Temple and Lehmann bounds for a power plus a logarithm in the g wave

In the continuum in three dimensions, H = −∇² + V(r) (ħ = 1, mass ½), with V(r) = ln r − 15/r. Bound the lowest level E with ℓ = 4, using N-term polynomials in r times r⁵ e^(−1.75r) or in r² times r⁵ e^(−0.3r²) as reduced radial functions. Errors are relative to the kinetic energy.

Bounds are rounded outwards (lower ones down, upper ones up), and Temple's parameter ρ is rounded down. Errors and the gap come from the printed numbers; errors marked "under" are worst cases, rounded up.

Temple's bound, E ≥ ⟨H⟩ − σ²/(ρ − ⟨H⟩) with σ² = ⟨H²⟩ − ⟨H⟩², follows from (H − E)(H − ρ) ≥ 0. It needs a ρ above ⟨H⟩ and no higher than the rest of this sector's spectrum. Interval arithmetic shows V ≥ 2.335 − 18.8/r. That Coulomb potential, a constant plus −b/r with b = 18.8, adds −b²/(2n + 10)² to that constant for n nodes. It therefore has its second level at 2.335 − (18.8/12)² ≈ −0.1194, so take ρ = −0.12. For reference, node counting gives −1.09130603 < E < −1.09130601, with a kinetic energy near 3.17. The tables give the N-term Ritz upper bound, that state's variance and Temple bound, and Lehmann's lower bound. Brackets give errors from the middle of the node count's interval.

For u = r⁵ e^(−1.75r), Hu/u = 2.5/r − 3.0625 + ln r. ⟨1/r⟩ = 7/20 = 0.35 and ⟨ln r⟩ ≈ 1.0989896, so ⟨H⟩ ≈ −1.0885104. The square is 6.25/r² − 15.3125/r + 9.37890625 + ln²(r) + 5 ln(r)/r − 6.125 ln r, so ⟨H²⟩ ≈ 0.850694 − 5.359375 + 9.378906 + 1.302945 + 1.748232 − 6.731311 ≈ 1.190091 and σ² ≈ 0.005236. Temple subtracts 0.005236/0.9685 ≈ 0.005406.
With u normalized and ru added, the matrices of 1, H and H² are S ≈ [[1, 3.14286], [3.14286, 10.7755]], H ≈ [[−1.08851, −3.38532], [−3.38532, −10.4231]] and G ≈ [[1.19009, 3.67365], [3.67365, 11.6167]]. From the unrounded entries, Ritz's equation is λ² + 0.9724753λ − 0.1277258 ≈ 0. Lehmann's bound, the best Temple bound in the span, is the root below ρ of det(G − ρH − λ(H − ρS)), here λ² − 0.2644821λ − 1.483349 ≈ 0.
N | Ritz | its σ² | its Temple bound | Lehmann
1 | −1.0885 (0.089%) | 0.00524 | −1.0940 (0.085%) | −1.0940 (0.085%)
2 | −1.08968 (0.051%) | 0.00620 | −1.0961 (0.15%) | −1.0929 (0.050%)
3 | −1.091208 (0.0031%) | 0.000457 | −1.09168 (0.012%) | −1.09153 (0.0071%)
4 | −1.09130549 (0.000017%) | 2.75×10⁻⁶ | −1.0913084 (0.000075%) | −1.0913074 (0.000044%)
6 | −1.091306018 (under 4×10⁻⁷%) | 5.09×10⁻⁸ | −1.091306071 (under 2×10⁻⁶%) | −1.091306061 (under 2×10⁻⁶%)
At N = 6 (0.1 s), the Ritz state's innermost 1% of probability carries 88% of σ², and its outermost 1% carries 1%.

For u = r⁵ e^(−0.3r²), Hu/u = −15/r + 6.6 − 0.36r² + ln r. ⟨1/r⟩ = 256√15/(1575√π) ≈ 0.35516495, ⟨r²⟩ = 55/6 ≈ 9.1666667 and ⟨ln r⟩ ≈ 1.0609594, so ⟨H⟩ ≈ −0.966515. The square is 225/r² − 198/r + 43.56 + 10.8r − 4.752r² + 0.1296r⁴ + ln²(r) − 30 ln(r)/r + 13.2 ln r − 0.72r² ln r, so ⟨H²⟩ ≈ 30.0000 − 70.3227 + 43.5600 + 31.9648 − 43.5600 + 12.8700 + 1.1755 − 10.7452 + 14.0047 − 7.6023 ≈ 1.3448 and σ² ≈ 0.4106. Temple subtracts 0.4106/0.8465 ≈ 0.4851.
Adding r²u gives S ≈ [[1, 9.16667], [9.16667, 99.3056]], H ≈ [[−0.966515, −9.08682], [−9.08682, −76.722]] and G ≈ [[1.34477, 11.9946], [11.9946, 129.319]]. From the unrounded entries, Ritz's equation is λ² + 0.399963λ − 0.550957 ≈ 0. Lehmann's is λ² − 0.798399λ − 3.21284 ≈ 0.
N | Ritz | its σ² | its Temple bound | Lehmann
1 | −0.966 (4.0%) | 0.411 | −1.46 (12%) | −1.46 (12%)
2 | −0.9687 (3.9%) | 0.4001 | −1.45 (11%) | −1.44 (11%)
3 | −1.068 (0.74%) | 0.154 | −1.24 (4.7%) | −1.20 (3.4%)
4 | −1.069 (0.70%) | 0.151 | −1.23 (4.4%) | −1.20 (3.4%)
6 | −1.0852 (0.19%) | 0.0701 | −1.158 (2.1%) | −1.138 (1.5%)
8 | −1.0890 (0.073%) | 0.03685 | −1.128 (1.2%) | −1.118 (0.84%)
At N = 8 (0.7 s), the Ritz state's innermost 1% of probability carries 62% of σ², and its outermost 1% carries 4%.

With ρ = −0.12, the tables give at best −1.091306061 ≤ E ≤ −1.091306018, a gap of 1.4×10⁻⁶%.